The total spin of the ground state of a Heisenberg magnet on two triangles that share a side

Site i has spin sᵢ and spin vector Sᵢ (ħ = 1). How large can the total spin of a ground state be, and how much does a larger spin cost?
  (a) H = S₁·S₂ + S₁·S₃ + S₂·S₃ + S₂·S₄ + S₃·S₄, with spin 3/2 on sites 1 and 4; 1 on sites 2 and 3
  (b) H = 2S₁·S₂ + 2S₁·S₃ + 2S₂·S₃ + S₂·S₄ + S₃·S₄, with all spins 3/2
  (c) H = 2S₁·S₂ + 2S₁·S₃ + 3S₂·S₃ + 2S₂·S₄ + 2S₃·S₄, with spin 3/2 on sites 1 and 4; 1 on sites 2 and 3

(a) First take the state with
  S₂ + S₃ (spin 2) and S₁ + S₄ (spin 3) coupled to spin 1 up, with scalar product −8 and ⟨S₁ᶻ⟩ = ⟨S₄ᶻ⟩ = 1, ⟨S₂ᶻ⟩ = ⟨S₃ᶻ⟩ = −1/2
In a group of sites at its largest spin p, Sᵢ acts as sᵢ/p times the group's spin, and an inner bond gives sᵢsⱼ. The moments follow from a rule: if spins p and q are coupled to total spin S with Sᶻ = S, the first has the mean z component [S(S+1) + p(p+1) − q(q+1)]/(2S + 2). This gives ⟨H⟩ = −2 − 2 + 1 − 2 − 2 = −7.

Over all pairs of a group with total spin S, Σ Sᵢ·Sⱼ = [S(S+1) − Σ sᵢ(sᵢ+1)]/2. Two groups of sites whose spins add up to p and q have, at total spin S, a scalar product of at least [S(S+1) − p(p+1) − q(q+1)]/2. When a block's field μ equals one of its allowed values of S, S(S+1)/2 − μS is least there. A multiplet of spin 2 or more has a member with Σᵢ Sᵢᶻ ≥ 2. On it, write H as the sum of the left sides in
  (1/4)[S₂·(S₁ + S₄) − 3(S₁ + S₂ + S₄)ᶻ] ≥ (1/4)[(12 − 2 − 12)/2 − 9] = −5/2
  (1/4)[S₃·(S₁ + S₄) − 3(S₁ + S₃ + S₄)ᶻ] ≥ −5/2
  (1/4)[(S₁ + S₄)·(S₂ + S₃) − 2(S₁ + S₂ + S₃ + S₄)ᶻ] ≥ (1/4)[(6 − 12 − 6)/2 − 4] = −5/2
  (1/2)[S₁·S₂ + S₁·S₃ + S₂·S₃ − (3/2)(S₁ + S₂ + S₃)ᶻ] ≥ (1/2)[(15/4 − 15/4 − 2·2)/2 − 9/4] = −17/8
  (1/2)[S₂·S₃ + S₂·S₄ + S₃·S₄ − (3/2)(S₂ + S₃ + S₄)ᶻ] ≥ (1/2)[(15/4 − 2·2 − 15/4)/2 − 9/4] = −17/8
  (11/4)Σᵢ Sᵢᶻ ≥ 11/2
The shared terms add up: 1/4 + 1/4 + 1/2 = 1 for S₁·S₂, S₂·S₄, S₁·S₃, S₃·S₄; −(1/4)·3 − (1/4)·2 − (1/2)·(3/2) − (1/2)·(3/2) + 11/4 = 0 for S₂ᶻ, S₃ᶻ; −(1/4)·3 − (1/4)·3 − (1/4)·2 − (1/2)·(3/2) + 11/4 = 0 for S₁ᶻ, S₄ᶻ; 1/2 + 1/2 = 1 for S₂·S₃. So its energy is at least −25/4 = −6.25.

Every ground state therefore has spin at most 1, and reaching spin 2 costs at least −25/4 + 7 = 3/4 = 0.75. Numerically (uncertified) the two energies are −7.000 and −5.000, so that is 38% of the true cost.

(b) First take the state with
  S₁ + S₄ (spin 3) and S₂ + S₃ (spin 3) coupled to spin 0, with scalar product −12
This gives ⟨H⟩ = 2·(−3) + 2·(−3) + 2·(9/4) − 3 − 3 = −27/2 = −13.5.

A multiplet of spin 3 or more has a member with Σᵢ Sᵢᶻ ≥ 3. On it, write H as the sum of the left sides in
  (3/5)(−S₄ᶻ) ≥ −9/10
  (1/5)[S₂·S₄ − 2(S₂ + S₄)ᶻ] ≥ (1/5)[(6 − 2·(15/4))/2 − 4] = −19/20
  (1/5)[S₃·S₄ − 2(S₃ + S₄)ᶻ] ≥ −19/20
  (2/5)[S₂·(S₁ + S₄) − (7/2)(S₁ + S₂ + S₄)ᶻ] ≥ (2/5)[(63/4 − 15/4 − 12)/2 − 49/4] = −49/10
  (2/5)[S₃·(S₁ + S₄) − (7/2)(S₁ + S₃ + S₄)ᶻ] ≥ −49/10
  (8/5)[S₁·S₂ + S₁·S₃ + S₂·S₃ − (3/2)(S₁ + S₂ + S₃)ᶻ] ≥ (8/5)[(15/4 − 3·(15/4))/2 − 9/4] = −48/5
  (2/5)[S₂·S₃ + S₂·S₄ + S₃·S₄ − (5/2)(S₂ + S₃ + S₄)ᶻ] ≥ (2/5)[(35/4 − 3·(15/4))/2 − 25/4] = −3
  (26/5)Σᵢ Sᵢᶻ ≥ 78/5
Here −3/5 − (1/5)·2 − (1/5)·2 − (2/5)·(7/2) − (2/5)·(7/2) − (2/5)·(5/2) + 26/5 = 0 for S₄ᶻ; 1/5 + 2/5 + 2/5 = 1 for S₂·S₄, S₃·S₄; −(1/5)·2 − (2/5)·(7/2) − (8/5)·(3/2) − (2/5)·(5/2) + 26/5 = 0 for S₂ᶻ, S₃ᶻ; 2/5 + 8/5 = 2 for S₁·S₂, S₁·S₃; −(2/5)·(7/2) − (2/5)·(7/2) − (8/5)·(3/2) + 26/5 = 0 for S₁ᶻ; 8/5 + 2/5 = 2 for S₂·S₃. So its energy is at least −48/5 = −9.6.

Every ground state therefore has spin at most 2, and reaching spin 3 costs at least −48/5 + 27/2 = 39/10 = 3.9. Numerically the two energies are −13.658 and −7.500, so that is 63% of the true cost.

(c) First take the state with
  S₁ + S₄ (spin 3) and S₂ + S₃ (spin 2) coupled to spin 1 up, with scalar product −8 and ⟨S₁ᶻ⟩ = ⟨S₄ᶻ⟩ = 1, ⟨S₂ᶻ⟩ = ⟨S₃ᶻ⟩ = −1/2
This gives ⟨H⟩ = 2·(−2) + 2·(−2) + 3 + 2·(−2) + 2·(−2) = −13.

A multiplet of spin 3 or more has a member with Σᵢ Sᵢᶻ ≥ 3. On it, write H as the sum of the left sides in
  (3/4)(−S₁ᶻ) ≥ −9/8
  (3/4)(−S₄ᶻ) ≥ −9/8
  (1/2)[S₂·(S₁ + S₄) − 3(S₁ + S₂ + S₄)ᶻ] ≥ (1/2)[(12 − 2 − 12)/2 − 9] = −5
  (1/2)[S₃·(S₁ + S₄) − 3(S₁ + S₃ + S₄)ᶻ] ≥ −5
  (3/2)[S₁·S₂ + S₁·S₃ + S₂·S₃ − (3/2)(S₁ + S₂ + S₃)ᶻ] ≥ (3/2)[(15/4 − 15/4 − 2·2)/2 − 9/4] = −51/8
  (3/2)[S₂·S₃ + S₂·S₄ + S₃·S₄ − (3/2)(S₂ + S₃ + S₄)ᶻ] ≥ (3/2)[(15/4 − 2·2 − 15/4)/2 − 9/4] = −51/8
  6Σᵢ Sᵢᶻ ≥ 18
Here −3/4 − (1/2)·3 − (1/2)·3 − (3/2)·(3/2) + 6 = 0 for S₁ᶻ, S₄ᶻ; 1/2 + 3/2 = 2 for S₁·S₂, S₂·S₄, S₁·S₃, S₃·S₄; −(1/2)·3 − (3/2)·(3/2) − (3/2)·(3/2) + 6 = 0 for S₂ᶻ, S₃ᶻ; 3/2 + 3/2 = 3 for S₂·S₃. So its energy is at least −7.

Every ground state therefore has spin at most 2, and reaching spin 3 costs at least −7 + 13 = 6. Numerically the two energies are −13.000 and −6.000, so that is 86% of the true cost.